A two-electron InAs quantum dot in a magnetic field

Two electrons move in a continuous plane with ħω₀ = 10 meV of parabolic confinement and a perpendicular field of 1 T. InAs is modelled by one band with m* = 0.023, dielectric constant 15.2 and |g*| = 15, taking 1 hartree = 27211.4 meV and μ_B = 0.057884 meV/T as exact. Is the ground state a singlet or a triplet?

Bounds on ε, on energies and on the fields at which levels change order are rounded outwards (lower ones down, upper ones up). Percentages come from the printed bounds.

In meV, ½ħω_c = 0.057884 × 1/0.023 = 2.516696, ħω = √(10² + 2.516696²) = 10.31183, and the effective hartree is 27211.4 × 0.023/15.2² = 2.708891. So the relative motion is p² + r²/4 + λ/r with λ = √(2.708891/10.31183) = 0.5125402. If λ/r raises its lowest level of angular momentum m by ε, the energy is 10.31183(2 + m + ε) − 2.516696m, less 15 × 0.057884 × 1 = 0.868260 for the triplets of odd m. Only m ≥ 0 can win.

In the free state, Bazley gives ε ≥ min(λ/⟨r⟩, 2), and first order ε ≤ λ⟨r⟩/(2m + 1). The tangent 1/r ≥ 3/2a − r²/2a³ leaves an oscillator.
m | ⟨r⟩ | Bazley | a | tangent | first order
0 | √(π/2) | 0.408 | 1.5 | 0.5125 + 1(√0.6963 − 1), so 0.346 | 0.643
1 | (3/2)√(π/2) | 0.272 | 2.1 | 0.3661 + 2(√0.8893 − 1), so 0.252 | 0.322
2 | (15/8)√(π/2) | 0.218 | 2.5 | 0.3075 + 3(√0.9344 − 1), so 0.207 | 0.241

Now let f be that state times n powers of r. Rayleigh–Ritz gives upper bounds, and the inner projection λ/r ≥ λ|g⟩⟨g|r|g⟩⁻¹⟨g|, on the functions g = (free Hamiltonian − energy)f, gives lower ones.
m | at λ = 0 | simple bounds | n = 8
0 | 20.624 | [24.830, 27.255] | [26.45433, 26.45434]
1 | 27.551 | [30.355, 30.871] | [30.77753, 30.77754]
2 | 36.214 | [38.461, 38.700] | [38.66835, 38.66836]
The tangent at a = 2.9 puts m = 3 above 44.998 even with the Zeeman term, and rises by about 7.6 for each further m. So the ground state is the m = 0 singlet, with the m = 1 triplet 4.32319 to 4.32321 meV higher. The simple bounds already decide among the listed m.

The first five m have these energies at other fields, where a higher m may lie lower.
B (T) | ħω | λ | m = 0 | m = 1 | m = 2 | m = 3 | m = 4
0 | √(100 + 0²) = 10.00 | 0.5205 | [25.731, 25.732] | [33.176, 33.177] | [42.416, 42.417] | [52.023, 52.024] | [61.774, 61.775]
0.25 | √(100 + 0.6292²) = 10.02 | 0.5200 | [25.777, 25.778] | [32.392, 32.393] | [41.239, 41.240] | [50.019, 50.020] | [59.378, 59.379]
0.5 | √(100 + 1.258²) = 10.08 | 0.5184 | [25.914, 25.915] | [31.733, 31.734] | [40.224, 40.225] | [48.216, 48.217] | [57.221, 57.222]
1.5 | √(100 + 3.775²) = 10.69 | 0.5034 | [27.326, 27.327] | [30.275, 30.276] | [37.704, 37.705] | [42.909, 42.910] | [50.868, 50.869]
2 | √(100 + 5.0334²) = 11.195 | 0.4919 | [28.494, 28.495] | [30.181, 30.182] | [37.273, 37.274] | [41.281, 41.282] | [48.916, 48.917]
3 | √(100 + 7.550²) = 12.53 | 0.4650 | [31.556, 31.557] | [31.001, 31.002] | [37.728, 37.729] | [39.662, 39.663] | [46.968, 46.969]

These selected pairs of levels provably change order:
m | n | between (T) | width/upper end | time
0 and 1 | 2 | 2.724 and 2.781 | 2.0% | 0.33 s
0 and 1 | 3 | 2.7372 and 2.7413 | 0.15% | 0.33 s
0 and 1 | 4 | 2.73797 and 2.73833 | 0.013% | 0.33 s
0 and 1 | 6 | 2.73802 and 2.73803 | 0.00037% | 0.31 s